Quantum free energy of a double well coupled to two oscillators at T = 1/2

With ħ and Boltzmann's constant 1, H = (p_x² + p_y² + p_z²)/2 + V on the whole of space, and V = −3x² + (1/2)(−(1/2)x + y)² + 2(−(1/2)x + z)² + x⁴. Bound F = −T ln Z, where Z = tr e^(−H/T).

Bounds are rounded outwards (lower ones down, upper ones up), and the gaps between them come from the printed numbers, unless stated otherwise.

Expanded, V = x⁴ − (19/8)x² − (1/2)xy − 2xz + (1/2)y² + 2z².

Take a Gaussian state centred at (1, 1/2, 1/2) with covariances [1/6, 1/30, 1/30; 1/30, 2/3, 0; 1/30, 0, 4/15] in position and [11/7, −1/21, −4/21; −1/21, 2/3, 0; −4/21, 0, 22/21] in momentum. By Wick, ⟨x⁴⟩ = 25/12, ⟨x²⟩ = 7/6, ⟨xy⟩ = 8/15, ⟨xz⟩ = 8/15, ⟨y²⟩ = 11/12 and ⟨z²⟩ = 31/60, so ⟨H⟩ = 23/14 + 25/12 − 133/48 − 4/15 − 16/15 + 11/24 + 31/30 = 1871/1680. The covariances' product has eigenvalues (n + ½)² = 0.25211, 0.27327, 0.44446, and those Bose occupations give the entropy S = Σ[(n + 1)ln(n + 1) − n ln n] ≈ 0.6027. Any state has ⟨H⟩ − TS ≥ F (Gibbs–Bogoliubov), so F ≤ 0.8124.

Oscillator states |n,m,l⟩ of frequencies 3, 1 and 2 about (1, 1/2, 1/2) have ⟨H⟩ = (1/6)n² + (23/8)n + m + 2l + 15/16, whose lowest values are 0.938, 1.938, 2.938, 2.938, 3.938, 3.938, 3.979. By Peierls's inequality their Boltzmann factors sum to at most Z, so all those with n, m, l ≤ 9 together give F ≤ 0.8545.

From below, V = (33/40)x² − (1/2)xy − 2xz + (1/2)y² + 2z² − 64/25 + P with P = (x² − 8/5)² ≥ 0. Dropping P lowers every level, and leaves a harmonic well with floor −64/25, Hessian [33/20, −1/2, −2; −1/2, 1, 0; −2, 0, 4] and ω² = 1/4, (16 − 4√6)/5, (16 + 4√6)/5. The floor plus Σ T ln(2 sinh(ω/2T)), about −2.56000 + 0.02066 + 0.49984 + 1.13039, gives F ≥ −0.9092.

Another split, picked for its gap in a larger basis, is V = (21/8)x² − (1/2)xy − 2xz + (1/2)y² + 2z² − 25/4 + P with P = (x² − 5/2)². Now keep P, and let Π project on the harmonic well's states of few quanta. The levels of ΠHΠ bound F from above. Replacing P by the smaller PΠ(ΠPΠ)⁻¹ΠP (Bazley–Fox) bounds it from below, and changes only finitely many harmonic levels, so the rest sum exactly. Gaps are relative to the estimated mean energy above V's minimum, Δ ≈ 3.28.
quanta | states | F ≥ | F ≤ | gap/Δ | time
1 | 4 | −2.018 | 1.257 | 99.8% | 0.01 s
2 | 10 | −1.104 | 0.716 | 55% | 0.01 s
3 | 20 | −0.291 | 0.507 | 24% | 0.02 s
4 | 35 | 0.196 | 0.441 | 7.5% | 0.03 s
6 | 84 | 0.375 | 0.406 | 0.95% | 0.1 s
8 | 165 | 0.3853 | 0.3905 | 0.16% | 0.4 s
11 | 364 | 0.38663 | 0.38718 | 0.017% | 2 s
14 | 680 | 0.386755 | 0.386817 | 0.0019% | 6 s
With 84 states the first levels lie in [0.717, 0.722], [0.94, 1.00], [1.75, 1.82], [1.83, 1.89], [2.48, 2.53], [2.68, 2.77], [2.81, 2.88]. With the first split, 84 states would leave an unrounded gap of 13% of Δ. That split's harmonic bound beats the first row's lower bound.

These are the bounds on F over a range of temperatures, with each simple method's parameters chosen anew.
T | harmonic: F ≥ | 680 states | Gaussian: F ≤ | Peierls: F ≤
1 | −2.009 | [−0.554, −0.553] | 0.053 | 0.278
1/2 | −0.910 | [0.386, 0.387] | 0.813 | 0.855
1/4 | −0.615 | [0.632, 0.633] | 0.897 | 0.933
1/8 | −0.540 | [0.701, 0.702] | 0.902 | 0.938